15 + 4 unequal charges on the sphere S² with the Gaussian core exp(−3r²)

19 classical particles lie on the unit sphere in ℝ³: 15 of kind A with charge q = 1 and 4 of kind B with charge q = 2. A pair at chord distance r has the energy qq′ times exp(−3r²). Enclose the lowest total energy E₀.

Bounds are rounded outwards (lower ones down, upper ones up). Unless stated otherwise, gaps come from the printed bounds, and shares of the gap are rounded so that they add up.

With t = x·y = 1 − r²/2, two unit charges have f(t) = exp(6t − 6). The zonal polynomials of S² are P₁ = t, P₂ = (3t² − 1)/2, P₃ = (5t³ − 3t)/2, P₄ = (35t⁴ − 30t² + 3)/8, … By the addition theorem, Σ_ij z_i z_j P_k(t_ij) ≥ 0 for any weights z.

First take z = q. Then any h = Σ c_k P_k ≤ f with c₁, c₂, … ≥ 0 gives E₀ ≥ [529c₀ − 31h(1)]/2, as Σq = 23 and Σq² = 31. That is the Delsarte–Yudin problem for M = 529/31 ≈ 17.065 equal particles. If their low multipoles vanished, a particle's partners would have Σ t^j = M⟨t^j⟩ − 1, with the uniform average ⟨t^j⟩, that is −1, 4.6882, −1, 2.4129, −1, 1.4378, … The best h of degree m touches f at the nodes t of their Gauss or Radau rule, with weights w, and proves 15.5 Σ w f. The table uses the unrounded t and w.
m | t (w) | f(t) | lower bound
1 | −0.062 (16.06) | 0.001706 | 0.42
2 | −1 (3.96), 0.245 (12.1) | 6.144×10⁻⁶, 0.01077 | 2.02
3 | −0.613 (7.82), 0.460 (8.25) | 6.251×10⁻⁵, 0.03923 | 5.02
4 | −1 (1.69), −0.365 (7.88), 0.548 (6.5) | 6.144×10⁻⁶, 0.0002775, 0.06642 | 6.72
5 | −0.814 (3.93), −0.153 (6.71), 0.595 (5.43) | 1.875×10⁻⁵, 0.0009869, 0.08830 | 7.529
6 | −1 (0.55), −0.738 (3.95), −0.112 (6.29), 0.601 (5.27) | 6.144×10⁻⁶, 2.960×10⁻⁵, 0.001266, 0.09152 | 7.603

A single h touches f at the same t for all pairs, whatever their charges. Instead give pairs of the kinds a and b their own h_ab = c_ab + Σ G_k[a, b] P_k ≤ f. If the matrices G_k are positive semidefinite, each multipole term T_k = ½ Σ_ij q_i q_j G_k[a_i, a_j] P_k(t_ij) is nonnegative, and E is a constant plus Σ_pairs qq′(f − h_ab) + Σ T_k. A certificate of degree 4, checked in interval arithmetic, is
h_AA = 0.0564 + 0.1523 P₁ + 0.1628 P₂ + 0.1184 P₃ + 0.0515 P₄
h_AB = 0.0503 + 0.1266 P₁ + 0.132 P₂ + 0.0874 P₃ + 0.0317 P₄
h_BB = 0.0434 + 0.1053 P₁ + 0.1071 P₂ + 0.0648 P₃ + 0.0196 P₄
The G_k pass an exact positivity test, with determinants 9.6×10⁻⁶, 1.2×10⁻⁵, 3.4×10⁻⁵, 4.5×10⁻⁶. The constant is qq′c_ab for each pair, less ½q² Σ_k G_k[a, a] for each particle:
E₀ ≥ 105 × 0.0564 + 120 × 0.0503 + 24 × 0.0434 − 7.5 × 0.485 − 8 × 0.2968 = 6.9877.

Semidefinite programs give the best certificates. The middle columns are the dual optimum's nearest shell with at least 0.05 partners, as t (partners), and are uncertified.
degree | A around A | A around B | B around B | lower bound | seconds
1 | −0.038 (14) | −0.073 (15) | −0.108 (3) | 0.43 | 0.07
2 | 0.279 (10.85) | 0.229 (10.55) | 0.18 (2.76) | 2.06 | 0.1
4 | 0.605 (6.06) | 0.515 (4.73) | 0.44 (2.35) | 6.99 | 0.2
5 | 0.671 (4.76) | 0.545 (4.17) | 0.462 (2.18) | 7.917 | 0.2
7 | 0.685 (4.5) | 0.569 (3.12) | 0.484 (2.62) | 8.1377 | 0.3
12 | 0.689 (4.37) | 0.57 (3.24) | 0.482 (2.51) | 8.1526 | 0.6
20 | 0.689 (4.36) | 0.57 (3.26) | 0.482 (2.49) | 8.1528 | 1.1

The best of 800 numerical descents (point group Cs) has its nearest pairs in these ranges (up to four in a row).
pairs | t (partners) | energy of all such pairs
A around A | 0.75 to 0.6 (3.73), 0.28 to 0.05 (3.6), −0.09 to −0.17 (1.07), −0.26 to −0.33 (1.2) | 4.70157
A around B | 0.6 to 0.52 (5), 0.45 (0.25), −0.002 to −0.23 (4.75), −0.42 to −0.44 (1) | 3.14036
B around B | 0.48 (1), −0.22 to −0.27 (1.5), −0.91 (0.5) | 0.36786
So 8.1528 ≤ E₀ ≤ 8.2098. Relative to the upper bound, the gap is 7.4% with a single h of degree 6, and with matrices 95% at degree 1, 75% at 2, 15% at 4, 3.6% at 5, 0.88% at 7, 0.70% at 12 and 0.69% at 20.

From unrounded values, the last gap comes from f − h on AA pairs (19%), f − h on BB pairs (17%), T₉ (14%), f − h on AB pairs (12%) and other terms, each no larger (38% in all). In the degree-20 certificate, the top eigenvectors of G₁, G₂, …, times the charges, weight a B 1.64, 1.56, 1.43, 1.19, 0.79, 0.11, −1.16 times as much as an A, against the charge ratio 2.